Completing the square for He₂H₃⁶⁺ as a piece of the diamond lattice

Nuclei 1–5, of charges 2, 1, 1, 2, 1, are fixed at (0,1,1), (1,0,2), (1,2,0), (2,3,1) and (3,2,2), in units of 1/√3. An electron in ℝ³, at distances r₁, …, r₅ from them, has H = −½Δ − 2/r₁ − 1/r₂ − 1/r₃ − 2/r₄ − 1/r₅ in atomic units. We bound its ground energy E from below by an inequality that holds point by point.

Bounds are rounded outwards (lower ones down, upper ones up), and the proved floor on W also leaves a small margin. Gaps, and the percentages of them closed, come from the printed numbers.

For any real vector field F, ‖∇ψ + Fψ‖² ≥ 0 shows that E is at least the infimum of W = V + ½div F − ½|F|², V being H's potential. With unit vectors uᵢ pointing away from the nuclei, div uᵢ = 2/rᵢ. So F = 2u₁ + u₂ + u₃ + 2u₄ + u₅ cancels V exactly, but reaches |F| = 7 far away and proves only E ≥ −24.5.

The point group Cs makes the sites within {1,4} and {2,5} equivalent. The distances are
site | to 1 | to 2 | to 3 | to 4 | to 5
1 | 0 | 1 | 1 | 1.63 | 1.91
2 | 1 | 0 | 1.63 | 1.91 | 1.63
3 | 1 | 1.63 | 0 | 1 | 1.63

Keep those cusps but let F = Σ fᵢuᵢ weaken with tᵢ = rᵢ/(rᵢ + 1.2). Then V + ½div F = Σ [(fᵢ − Zᵢ)/rᵢ + ½uᵢ·∇fᵢ], Zᵢ being the charges. Tuning the coefficients, and then searching among round ones nearby, gives
f₁ = 2 − 4t₁ − 4t₁² + 3.5t₁t₂ + 4t₁t₃ + 0.5t₁t₅,
f₂ = 1 − 2t₂ − 2.5t₂² + 1.5t₂t₄ + 2t₂t₅,
f₃ = 1 − 0.5t₃ − 3t₃² + 2t₃(t₁+t₄) − t₃(t₂+t₅),
and the others by symmetry. Far away every t is 1, so Σ fᵢ = 2×2 + 2×0 + (−0.5) = 3.5 and W = −6.125. At some nearer points, in floating point, with W from the two rounded columns before it:
point | all tᵢ | all fᵢ | V + ½div F | ½F² | W
centroid | 0.42 0.47 0.39 0.42 0.47 | 1.04 0.25 0.65 1.04 0.25 | −5.957 | 0.527 | −6.484
midway 1–2 | 0.29 0.29 0.51 0.59 0.59 | 1.47 0.80 0.41 0.77 −0.43 | −4.836 | 1.016 | −5.852
midway 1–3 | 0.29 0.51 0.29 0.51 0.59 | 1.44 0.32 0.74 0.69 −0.18 | −5.735 | 0.250 | −5.985
midway 2–3 | 0.32 0.40 0.40 0.52 0.54 | 1.35 0.53 0.61 0.78 −0.11 | −5.683 | 0.852 | −6.535
midway 1–4 | 0.40 0.52 0.32 0.40 0.52 | 1.09 0.14 0.71 1.09 0.14 | −6.050 | 0.186 | −6.236
At a nucleus W stays finite, but can depend on the direction of approach: −6.06 ± 0.28 at 1, −5.64 ± 0.91 at 2 and −6.28 ± 0.31 at 3. The lowest value that a search finds is −6.669, at the distances 0.36, 1.0, 1.2, 1.7, 1.9 from the nuclei. Points prove nothing between them, so interval arithmetic covers space, up to symmetry, with about 60000 boxes, and proves W ≥ −6.68 in all of them and beyond. Hence E ≥ −6.68.

W is concave in the coefficients, so tuning them is a convex problem. The proved floors below come from unrounded coefficients, tuned with a penalty on their size and a margin far away to spare boxes; the last column is the optimum without those, on sample points and uncertified. If ten million boxes give no proof, the penalty is raised, and the table counts only the last try. Gaps are measured from the top of −6.239 ≤ E ≤ −6.219, which 11 Sturmian shells give in 2.3 s.
terms in fᵢ | coefficients | E ≥ | gap/(−E) | boxes | time | optimum
tᵢ | 3 | −9.65 | 55% | 4000 | 0.3 s | −9.61
up to tᵢ² | 6 | −9.05 | 46% | 5000 | 0.3 s | −8.93
up to tᵢ⁴ | 12 | −7.13 | 15% | 80000 | 0.5 s | −7.10
up to tᵢ², tᵢtⱼ | 16 | −6.56 | 5.5% | 200000 | 1.8 s | −6.54
up to tᵢ³, tᵢtⱼ | 19 | −6.44 | 3.6% | 600000 | 3.4 s | −6.43
up to tᵢ⁴, tᵢtⱼ, tᵢ²tⱼ, tᵢtⱼ² | 42 | −6.314 | 1.5% | 3000000 | 12 s | −6.304

From the optimum −8.93, two more powers of tᵢ close 68% of the gap, and the products tᵢtⱼ instead close 88%. Leaving out one product and its symmetric partners lowers the optimum −6.54 to −6.71 for t₁t₃ (1 apart), but widens the fourth row's optimal gap by under a fifth for t₁t₂ (1 apart), t₁t₄ (1.63 apart), t₁t₅ (1.91 apart), t₂t₃ (1.63 apart) or t₂t₅ (1.63 apart).